A Schur complement for Rydberg atoms with blockade on an open chain of four sites

The bonds ⟨ij⟩ are 1–2, 2–3, 3–4. Each atom is 0 or 1 (excited, at energy δ), and bonded atoms are never both excited. Each allowed flip has amplitude −g. Enclose the lowest eigenvalue E₀ for
  (a) g = 1; δ = −6 on sites 1, 4 and −1 elsewhere
  (b) g = 2 on sites 1, 4 and 3 elsewhere; δ = −4
  (c) g = 1; δ = 4

Bounds, including intermediate ones, are rounded outwards (lower ones down, upper ones up). Percentages come from the rounded numbers as printed.

(a) No off-diagonal element is positive, so by Perron–Frobenius some ground state is nonnegative and has every symmetry. Up to the site permutation (1 4)(2 3), the amplitudes (with their weights) are ψ₁ on 0000 (1), ψ₂ on 1000 (2), ψ₃ on 0100 (2), ψ₄ on 1010 (2), ψ₅ on 1001 (1). The weight w counts the configurations that share an amplitude. H is symmetric for the squared norm Σ wψ², and ⟨H⟩ = Σ wψ(Hψ)/Σ wψ². On the amplitudes, H acts as
  (Hψ)₁ = −2ψ₂ − 2ψ₃
  (Hψ)₂ = −ψ₁ − 6ψ₂ − ψ₄ − ψ₅
  (Hψ)₃ = −ψ₁ − ψ₃ − ψ₄
  (Hψ)₄ = −ψ₂ − ψ₃ − 7ψ₄
  (Hψ)₅ = −2ψ₂ − 12ψ₅

Single out ψ₅, which has the lowest diagonal entry. Call its index a, and write Hₐₖ for the coefficient of ψₖ in (Hψ)ₐ. The block Q of the other amplitudes has no positive off-diagonal element. So for any positive vector u, it exceeds the diagonal matrix of the ratios dₖ = (Qu)ₖ/uₖ by a sum of squares. Eliminating those amplitudes then proves H ≥ E, if E is below every dₖ and Σₖ HₐₖHₖₐ/(dₖ − E) ≤ Hₐₐ − E. With u = (1, …, 1) the ratios are −4, −8, −3, −9, and E = −12.45 passes:
  2/(−8 + 12.45) ≤ 0.4495 ≤ −12 + 12.45 = 0.45.

With u = (1, 2, 1, 1) the ratios are −6, −7, −3, −10, and E = −12.38 passes:
  2/(−7 + 12.38) ≤ 0.3718 ≤ −12 + 12.38 = 0.38.

For an upper bound, ψ = (1, 5, 0, 1, 30) has Hψ = (−10, −62, −2, −12, −370) and ⟨H⟩ = (−10 − 620 − 24 − 11100)/(1 + 50 + 2 + 900) ≤ −12.3336. Second-order perturbation theory, Hₐₐ − Σₖ HₐₖHₖₐ/(Hₖₖ − Hₐₐ), gives −12 − 1/3 ≈ −12.333, provably too high.

Hence −12.38 ≤ E₀ ≤ −12.3336, a gap of 14% of the trial energy's depth below the best unsymmetrized configuration (at −12). Numerically (uncertified) E₀ ≈ −12.3348, so the lower bound has 97% of the slack.

(b) Now
  (Hψ)₁ = −4ψ₂ − 6ψ₃
  (Hψ)₂ = −2ψ₁ − 4ψ₂ − 3ψ₄ − 2ψ₅
  (Hψ)₃ = −3ψ₁ − 4ψ₃ − 2ψ₄
  (Hψ)₄ = −3ψ₂ − 2ψ₃ − 8ψ₄
  (Hψ)₅ = −4ψ₂ − 8ψ₅

Single out ψ₄. With u = (7, 10, 6, 12) the ratios are −76/7, −39/5, −15/2, −34/3, and E = −11.47 passes:
  9/(−39/5 + 11.47) + 4/(−15/2 + 11.47) ≤ 3.4599 ≤ −8 + 11.47 = 3.47.

For an upper bound, ψ = (7, 10, 6, 12, 12) has Hψ = (−76, −114, −69, −138, −136) and ⟨H⟩ = (−532 − 2280 − 828 − 3312 − 1632)/(49 + 200 + 72 + 288 + 144) = −8584/753 ≤ −11.3997. Ignoring the degeneracy H₄₄ = H₅₅, second-order perturbation theory gives −8 − 9/4 − 1 = −11.25, provably too high.

Hence −11.47 ≤ E₀ ≤ −11.3997, a gap of 2.1% of the trial energy's depth below the best unsymmetrized configuration (at −8). Numerically E₀ ≈ −11.4028, so the lower bound has 96% of the slack.

(c) Now
  (Hψ)₁ = −2ψ₂ − 2ψ₃
  (Hψ)₂ = −ψ₁ + 4ψ₂ − ψ₄ − ψ₅
  (Hψ)₃ = −ψ₁ + 4ψ₃ − ψ₄
  (Hψ)₄ = −ψ₂ − ψ₃ + 8ψ₄
  (Hψ)₅ = −2ψ₂ + 8ψ₅

Single out ψ₁. With u = (1, …, 1) the ratios are 2, 3, 6, 6, and E = −1.13 passes:
  2/(2 + 1.13) + 2/(3 + 1.13) ≤ 1.1233 ≤ 1.13.

With u = (2, 2, 1, 1) the ratios are 3, 7/2, 4, 4, and E = −0.96 passes:
  2/(3 + 0.96) + 2/(7/2 + 0.96) ≤ 0.9535 ≤ 0.96.

For an upper bound, ψ = (18, 4, 4, 1, 1) has Hψ = (−16, −4, −3, 0, 0) and ⟨H⟩ = (−288 − 32 − 24)/(324 + 32 + 32 + 2 + 1) = −344/391 ≤ −0.8797. Second-order perturbation theory gives −1/2 − 1/2 = −1, provably too low.

Hence −0.96 ≤ E₀ ≤ −0.8797, a gap of 9.1% of the trial energy's depth below the best unsymmetrized configuration (at 0). Numerically E₀ ≈ −0.8810, so the lower bound has 98% of the slack.